Conserved strings in an Ising model with transverse fields on some sites on a graph of five sites and seven bonds

Each site has a spin ½ with Pauli matrices X, Y, Z, and a string is a product of these. Find the lowest eigenvalue E₀, and the next, of
  (a) H = 3Z₁Z₂ + 3Z₁Z₃ + 2Z₁Z₄ + 3Z₂Z₃ + 2Z₂Z₄ + 2Z₃Z₄ + 2Z₄Z₅ − 2X₄
  (b) H = 3Z₁Z₂ + 3Z₁Z₃ + Z₁Z₄ + 3Z₂Z₃ + Z₂Z₄ + Z₃Z₄ + 2Z₄Z₅ − 3X₂
  (c) H = −3Z₁Z₂ − 3Z₁Z₃ + Z₁Z₄ − 3Z₂Z₃ + Z₂Z₄ + Z₃Z₄ + 2Z₄Z₅ − 3X₁ − X₅
  (d) H = −Z₁Z₂ − Z₁Z₃ − 2Z₁Z₄ − Z₂Z₃ − 2Z₂Z₄ − 2Z₃Z₄ − 2Z₄Z₅ − X₅

Lower bounds are rounded down. Percentages come from the rounded numbers as printed.

(a) A sum Σ aP of mutually anticommuting strings squares to Σ a², so it is at least −√(Σ a²). Splitting the terms into such groups,
  −2X₄ + 2Z₁Z₄ ≥ −√(4 + 4) = −2√2
  3Z₁Z₂ + 3Z₁Z₃ + 3Z₂Z₃ + 2Z₂Z₄ + 2Z₃Z₄ + 2Z₄Z₅ ≥ −15 (term by term)
and E₀ ≥ −15 − 2√2 ≥ −17.8285.

The independent strings q₁ = Z₁Z₂, q₂ = Z₁Z₃ and q₃ = Z₁Z₅ commute with each other and with every term, so each can be set to ±1. Since Z₂Z₄ = q₁·Z₁Z₄, Z₃Z₄ = q₂·Z₁Z₄, Z₄Z₅ = q₃·Z₁Z₄, Z₁Z₂ = q₁, Z₁Z₃ = q₂, Z₂Z₃ = q₁q₂,
  H = 3q₁ + 3q₂ + 3q₁q₂ + (2 + 2q₁ + 2q₂ + 2q₃)Z₁Z₄ − 2X₄.
Here Z₁Z₄ and X₄ anticommute. In a sector their sum is traceless, and gives a square root with either sign.

Each row is a sector. Its lowest level is the constant, if any, minus the length of each vector of coefficients.
q₁ q₂ q₃ | constant | coefficients of Z₁Z₄, X₄ | lowest level
+ + + | 9 | (8, −2) | 9 − 2√17 ≈ 0.754
+ + − | 9 | (4, −2) | 9 − 2√5 ≈ 4.528
+ − + | −3 | (4, −2) | −3 − 2√5 ≈ −7.472
+ − − | −3 | (0, −2) | −5
− + + | −3 | (4, −2) | −3 − 2√5 ≈ −7.472
− + − | −3 | (0, −2) | −5
− − + | −3 | (0, −2) | −5
− − − | −3 | (−4, −2) | −3 − 2√5 ≈ −7.472

Each choice of the q's and of the roots' signs holds two states. So E₀ = −3 − 2√5 ≈ −7.4721, with six states. The next level is −5, and the gap is −2 + 2√5 ≈ 2.4721. The first bound was 139% too low.

(b) Grouping the terms,
  −3X₂ + 3Z₁Z₂ ≥ −√(9 + 9) = −3√2
  3Z₁Z₃ + 3Z₂Z₃ + Z₁Z₄ + Z₂Z₄ + Z₃Z₄ + 2Z₄Z₅ ≥ −11 (term by term)
and E₀ ≥ −11 − 3√2 ≥ −15.2427.

The independent strings q₁ = Z₁Z₃, q₂ = Z₁Z₄ and q₃ = Z₄Z₅ commute with each other and with every term, so each can be set to ±1. Since Z₂Z₃ = q₁·Z₁Z₂, Z₂Z₄ = q₂·Z₁Z₂, Z₁Z₃ = q₁, Z₁Z₄ = q₂, Z₃Z₄ = q₁q₂, Z₄Z₅ = q₃,
  H = 3q₁ + q₂ + q₁q₂ + 2q₃ + (3 + 3q₁ + q₂)Z₁Z₂ − 3X₂.
Here Z₁Z₂ and X₂ anticommute. In a sector their sum is traceless, and gives a square root with either sign.

q₁ q₂ q₃ | constant | coefficients of Z₁Z₂, X₂ | lowest level
+ + + | 7 | (7, −3) | 7 − √58 ≈ −0.616
+ + − | 3 | (7, −3) | 3 − √58 ≈ −4.616
+ − + | 3 | (5, −3) | 3 − √34 ≈ −2.831
+ − − | −1 | (5, −3) | −1 − √34 ≈ −6.831
− + + | −1 | (1, −3) | −1 − √10 ≈ −4.162
− + − | −5 | (1, −3) | −5 − √10 ≈ −8.162
− − + | −1 | (−1, −3) | −1 − √10 ≈ −4.162
− − − | −5 | (−1, −3) | −5 − √10 ≈ −8.162

Each choice of the q's and of the roots' signs holds two states. So E₀ = −5 − √10 ≈ −8.1623, with four states. The next level is −1 − √34, and the gap is 4 + √10 − √34 ≈ 1.3313. The first bound was 87% too low.

(c) Grouping the terms,
  −3X₁ − 3Z₁Z₂ ≥ −√(9 + 9) = −3√2
  −X₅ + 2Z₄Z₅ ≥ −√(1 + 4) = −√5
  −3Z₁Z₃ − 3Z₂Z₃ + Z₁Z₄ + Z₂Z₄ + Z₃Z₄ ≥ −9 (term by term)
and E₀ ≥ −9 − 3√2 − √5 ≥ −15.4788.

The independent strings q₁ = Z₂Z₃ and q₂ = Z₂Z₄ commute with each other and with every term, so each can be set to ±1. Since Z₁Z₃ = q₁·Z₁Z₂, Z₁Z₄ = q₂·Z₁Z₂, Z₂Z₃ = q₁, Z₂Z₄ = q₂, Z₃Z₄ = q₁q₂,
  H = −3q₁ + q₂ + q₁q₂ + (−3 − 3q₁ + q₂)Z₁Z₂ − 3X₁ + 2Z₄Z₅ − X₅.
Here Z₁Z₂ and X₁ anticommute, and Z₄Z₅ and X₅ anticommute, while the two groups commute. In a sector both groups and their product are traceless, so each gives a square root with either sign.

q₁ q₂ | constant | coefficients of Z₁Z₂, X₁ | coefficients of Z₄Z₅, X₅ | lowest level
+ + | −1 | (−5, −3) | (2, −1) | −1 − √5 − √34 ≈ −9.067
+ − | −5 | (−7, −3) | (2, −1) | −5 − √5 − √58 ≈ −14.852
− + | 3 | (1, −3) | (2, −1) | 3 − √5 − √10 ≈ −2.398
− − | 3 | (−1, −3) | (2, −1) | 3 − √5 − √10 ≈ −2.398

Each choice of the q's and of the roots' signs holds two states. So E₀ = −5 − √5 − √58 ≈ −14.8518, with two states. The next level is −5 + √5 − √58, from a positive root in the row (+ −), and the gap is 2√5 ≈ 4.4721. The first bound was 4.2% too low.

(d) Grouping the terms,
  −X₅ − 2Z₄Z₅ ≥ −√(1 + 4) = −√5
  −Z₁Z₂ − Z₁Z₃ − Z₂Z₃ − 2Z₁Z₄ − 2Z₂Z₄ − 2Z₃Z₄ ≥ −9 (term by term)
and E₀ ≥ −9 − √5 ≥ −11.2361.

The independent strings q₁ = Z₁Z₂, q₂ = Z₁Z₃ and q₃ = Z₁Z₄ commute with each other and with every term, so each can be set to ±1. Since Z₁Z₂ = q₁, Z₁Z₃ = q₂, Z₁Z₄ = q₃, Z₂Z₃ = q₁q₂, Z₂Z₄ = q₁q₃, Z₃Z₄ = q₂q₃,
  H = −q₁ − q₂ − 2q₃ − q₁q₂ − 2q₁q₃ − 2q₂q₃ − 2Z₄Z₅ − X₅.
Here Z₄Z₅ and X₅ anticommute. In a sector their sum is traceless, and gives a square root with either sign.

q₁ q₂ q₃ | constant | coefficients of Z₄Z₅, X₅ | lowest level
+ + + | −9 | (−2, −1) | −9 − √5 ≈ −11.236
+ + − | 3 | (−2, −1) | 3 − √5 ≈ 0.764
+ − + | −1 | (−2, −1) | −1 − √5 ≈ −3.236
+ − − | 3 | (−2, −1) | 3 − √5 ≈ 0.764
− + + | −1 | (−2, −1) | −1 − √5 ≈ −3.236
− + − | 3 | (−2, −1) | 3 − √5 ≈ 0.764
− − + | 3 | (−2, −1) | 3 − √5 ≈ 0.764
− − − | −1 | (−2, −1) | −1 − √5 ≈ −3.236

Each choice of the q's and of the roots' signs holds two states. So E₀ = −9 − √5 ≈ −11.2361, with two states. The next level is −9 + √5, from a positive root in the row (+ + +), and the gap is 2√5 ≈ 4.4721. The first bound was already exact.